Two strictly correlated electrons in a dot of 10 squares

In the continuous plane, the density ρ is constant on unit squares, listed with their lowest corners: A (0,0) 0.05, B (2,0) 0.15, C (0,1) 0.15, D (1,1) 0.4, E (2,1) 0.35, F (3,1) 0.1, G (0,2) 0.15, H (1,2) 0.35, J (2,2) 0.25, K (2,3) 0.05. Pairs at distance d repel with w = 1/d. V is the least mean repulsion of any plan, a joint distribution of the 2 positions with density ρ.

Bounds on V are rounded outwards (lower ones down, upper ones up). Gaps come from the printed numbers.

With ∫rρ = (3.65, 3.65) and ∫r²ρ ≈ 15.933, the mean d² of a pair is at most about 2(15.933 − 26.645/2) = 5.221, which would need a fixed centre of mass. As w is falling and convex in d², V ≥ 0.437.

A plan on cell centres becomes a continuous one, with the same distances, when all particles slide together across their cells. This one gives V ≤ 0.562:
probability | cells | d² | repulsion, rounded
0.05 | AH | 5 | 0.447
0.15 | BH | 5 | 0.447
0.1 | CE | 4 | 0.500
0.05 | CH | 2 | 0.707
0.1 | DF | 4 | 0.500
0.25 | DJ | 2 | 0.707
0.05 | DK | 5 | 0.447
0.15 | EG | 5 | 0.447
0.1 | EH | 2 | 0.707

For a lower bound, take any plan and round each coordinate up or down at random, independently and without bias, to a mesh of spacing h. That adds a variance of h²/6 on average, so if w″ ≤ κ the repulsion rises by at most κh²/6 for each pair and axis, or κh²/3 in all. Lowering 1/d to (3c² − d²)/(2c³) for d < c makes κ = 2/c³. Whatever the plan, each cell's weight goes equally to its corners, giving node occupations m. So for any potential u on the nodes, the rounded plan costs at least the mesh bound, Σmu + min(repulsion − Σu), minimized over all their configurations. For h = 1 and c = 2.2, with an optimal u rounded:
y = 0, x = 0, 1, 2, 3: m = 0.0125, 0.0125, 0.0375, 0.0375; u = 0, 0.08, 0.097, 0.07
y = 1, x = 0, 1, 2, 3, 4: m = 0.05, 0.15, 0.225, 0.15, 0.025; u = 0.08, 0.211, 0.258, 0.164, 0.033
y = 2, x = 0, 1, 2, 3, 4: m = 0.075, 0.2625, 0.3375, 0.175, 0.025; u = 0.097, 0.258, 0.328, 0.211, 0.05
y = 3, x = 0, 1, 2, 3: m = 0.0375, 0.125, 0.1625, 0.075; u = 0.07, 0.164, 0.211, 0.117
y = 4, x = 2, 3: m = 0.0125, 0.0125; u = 0.05, 0.033
Rounded down, Σmu is 0.4174 and the minimum is 0.0249, with particles at (2, 1) and (2, 3).

Finer meshes, with upper bounds from sliding plans across cells of side h (the best of which stands for V in gap/V), give
h | nodes | c | mesh bound | κh²/3, rounded up | V ≥ | V ≤ | gap/V | time
1 | 20 | 2.2 | 0.442 | 0.063 | 0.379 | 0.562 | 37% | 0.01 s
1/2 | 59 | 2 | 0.472 | 0.021 | 0.451 | 0.506 | 11% | 0.02 s
1/3 | 118 | 2 | 0.4761 | 0.0093 | 0.4668 | 0.4960 | 6.0% | 0.03 s
1/4 | 197 | 1.9 | 0.4819 | 0.0061 | 0.4758 | 0.4929 | 3.5% | 0.07 s
1/6 | 415 | 1.9 | 0.4829 | 0.0027 | 0.4802 | 0.4905 | 2.1% | 0.3 s
1/8 | 713 | 1.9 | 0.4833 | 0.0016 | 0.4817 | 0.4898 | 1.7% | 0.9 s

Averages over the finest plan (uncertified):
one electron in | its partner's position | distance
A, around (0.5, 0.5) | (2.0, 2.2) | 2.3
B, around (2.5, 0.5) | (1.7, 2.4) | 2.1
C, around (0.5, 1.5) | (2.5, 2.0) | 2.1
D, around (1.5, 1.5) | (2.5, 2.4) | 2.0
E, around (2.5, 1.5) | (0.8, 2.3) | 2.0
F, around (3.5, 1.5) | (1.4, 1.9) | 2.1
G, around (0.5, 2.5) | (2.3, 1.6) | 2.1
H, around (1.5, 2.5) | (2.4, 0.9) | 2.0
J, around (2.5, 2.5) | (1.1, 1.3) | 2.0
K, around (2.5, 3.5) | (1.7, 1.5) | 2.2